Sums of squares for the gap of a 4-state chain with a matrix-product ground state

On an infinite chain with the states |0⟩, |1⟩, |2⟩, |3⟩, Ω has amplitudes ⋯A(s₁)A(s₂)⋯, where
A(0) = [[1,1], [−1,1]]
A(1) = [[0,2], [−1,−1]]
A(2) = [[2,−1], [2,0]]
A(3) = [[1,−1], [1,2]]
In H = Σhᵢ, each h projects 2 adjacent sites on the kernel of their density matrix in Ω. Bound the bulk gap Δ.

All bounds are rounded outwards (lower ones down, upper ones up). The percentage width comes from the printed bounds, as does the factor after “at least”, which is rounded down.

The entries of A(s₁)A(s₂) give the 2-site states that occur in Ω:
(1,1): −|01⟩ + 4|02⟩ + 2|03⟩ − 2|10⟩ − 2|11⟩ + 4|12⟩ + 2|13⟩ + 3|20⟩ + |21⟩ + 2|22⟩ + |23⟩ + 2|30⟩ + |31⟩
(1,2): 2|00⟩ + |01⟩ − |02⟩ + |03⟩ + 2|10⟩ − 2|11⟩ + 4|13⟩ + |20⟩ + 5|21⟩ − 2|22⟩ − 4|23⟩ + 3|31⟩ − |32⟩ − 3|33⟩
(2,1): −2|00⟩ − |01⟩ + |11⟩ − 4|12⟩ − 2|13⟩ + 2|20⟩ + 4|22⟩ + 2|23⟩ − |30⟩ − 2|31⟩ + 6|32⟩ + 3|33⟩
(2,2): −3|01⟩ + |02⟩ + 3|03⟩ − 2|10⟩ − |11⟩ + |12⟩ − |13⟩ + 2|20⟩ + 4|21⟩ − 2|22⟩ − 2|23⟩ + 3|30⟩ − |32⟩ + 3|33⟩
They span 4 of 16 dimensions. Products of length 1 span all 2×2 matrices and 2 sites have exactly 4 zero-energy states. So on any longer stretch those differ only by their end indices, and Ω is the infinite chain's only one. The range of h is the orthogonal complement, spanned by these vectors:
|00⟩ − |02⟩ + |03⟩ + |20⟩ − |21⟩
|00⟩ − |12⟩ + |20⟩ + |23⟩ − |32⟩
|01⟩ + |02⟩ − |03⟩ − |23⟩ + |33⟩
|03⟩ − |21⟩ − |22⟩ + |31⟩ + |32⟩
|00⟩ − |01⟩ − |03⟩ − |13⟩ + |20⟩ − |33⟩
|00⟩ − |01⟩ − |12⟩ + |13⟩ − |21⟩ + |30⟩
|01⟩ − |02⟩ − |03⟩ − |10⟩ + |20⟩ + |30⟩
|02⟩ − |03⟩ + |10⟩ + |20⟩ − |22⟩ − |31⟩
|10⟩ + |12⟩ − |13⟩ − |20⟩ + |21⟩ + |22⟩
|00⟩ + |02⟩ + |03⟩ + |10⟩ + 2|11⟩
|02⟩ + |03⟩ − |11⟩ − |12⟩ − |13⟩ − |21⟩ − |23⟩ − |33⟩
|11⟩ − |12⟩ + |20⟩ − |21⟩ + |22⟩ − |23⟩ + |30⟩ + |31⟩ − |32⟩

The transfer map E(X) = ΣA(s)XA(s)ᵀ is [[6,−2,−2,7], [4,3,−6,−3], [4,−6,3,−3], [7,2,2,6]] on X₁₁,X₁₂,X₂₁,X₂₂. From (x − 9)(x − 13)(x² + 4x + 31) = 0 its top eigenvalue is λ = 13, with left eigenvector L = diag(1, 1) and right R = [[124,7], [7,128]]. The next in modulus is 9, so the correlation length is 2.72.

One site has density matrix [[504,266,−107,121], [266,778,−490,−643], [−107,−490,1092,631], [121,−643,631,902]]/3276. A single mode Σₓe^(ikx)(Oₓ − ⟨O⟩)Ω is orthogonal to Ω, so Δ is at most its energy f/S, where f and S are the Fourier sums over all x of ⟨O₀†HOₓ⟩ and of the connected Cₓ = ⟨O₀†Oₓ⟩. Cₓ and S come from unrounded values. The 9 best distinct bounds from the |s⟩⟨t|, with k the best multiple of π/2 or π/3 for each O:
O | ⟨O⟩ | C₀, C₁, C₂ | f | k | S | Δ ≤
|0⟩⟨1| | 19/234 | 0.231, 0.0229, 0.0202 | 0.3449 − 0.02840 cos k | 0 | 0.3894 | 0.813
|0⟩⟨2| | −0.0327 | 0.332, 0.0374, 0.0326 | 0.487 − 0.0254 cos k | 0 | 0.580 | 0.796
|0⟩⟨3| | 0.0369 | 0.274, 0.0372, 0.0276 | 0.4015 − 0.04202 cos k | 0 | 0.5194 | 0.693
|1⟩⟨0| | 19/234 | 0.147, 0.0229, 0.0202 | 0.1855 + 0.002385 cos k | 0 | 0.3057 | 0.615
|2⟩⟨0| | −0.0327 | 0.153, 0.0374, 0.0326 | 0.1196 + 0.009346 cos k | 0 | 0.4003 | 0.323
|2⟩⟨1| | −35/234 | 0.215, 0.00195, 0.00324 | 0.2245 − 0.03034 cos k | 0 | 0.2368 | 0.820
|2⟩⟨2| | 1/3 | 2/9, −0.0328, −0.0168 | 0.188 − 0.0208 cos k | 2π/3 | 0.298 | 0.666
|2⟩⟨3| | 0.193 | 0.238, 0.0134, 0.00284 | 0.24094 + 0.013043 cos k | 0 | 0.29528 | 0.861
|3⟩⟨0| | 0.0369 | 0.152, 0.0372, 0.0276 | 0.183 − 0.00431 cos k | 0 | 0.398 | 0.449
Optimizing a plane wave of one tensor B that replaces the A's on 1, 2, 3, 4 sites (12, 48, 192, 768 parameters, 3 s) gives Δ ≤ 0.0490, 0.0427, 0.0421, 0.0420 at k = 0.

Lower bounds. Let εₘ be the least nonzero level of m consecutive terms with open ends. Terms more than 1 apart commute, so their products are ≥ 0, and ‖h‖ ≤ 1. Squaring the block and adding its translates, as Knabe did, then gives Δ ≥ (mεₘ − 1)/(m − 1), which no length below makes positive. More flexibly, a semidefinite program makes Σᵢⱼhᵢhⱼ/(m − |i − j|) − γΣhᵢ/m + Y⊗1 − 1⊗Y ≥ 0 on the block, where Y acts on the excited states of m − 1 terms, within each class of strings that they connect. Over all translates Y cancels and only distant products are missing, so H² ≥ γH and Δ ≥ γ.
m | largest matrix | εₘ ≥ | unknowns in Y | γ | seconds
2 | 64 | 0.1715 | 78 | fails (≈ −0.34) | 0.05
3 | 256 | 0.1361 | 1830 | 0.0118 | 3

What mattered at m = 3. Each version of that inequality is limited by a worst block state (uncertified), whose products at distance 0, 1, … add up to about the best γ, in units of its energy. With Y = 0 it has 24, 53, 23% of its energy on successive terms, whereas Y forces equal shares.
version | products by distance | γ
Y = 0 | 1.000, −1.307, 0.059 | none
no products beyond distance 1 | 1.000, −1.277 | none
full | 1.0000, −1.0567, 0.0686 | 0.0118

So 0.0118 ≤ Δ ≤ 0.0420, a width of 72% of the upper bound. The level ε₃ exceeds Δ by a factor of at least 3.2. A ring of 7 sites has gap 0.0425 (uncertified), but these bounds are for the infinite chain.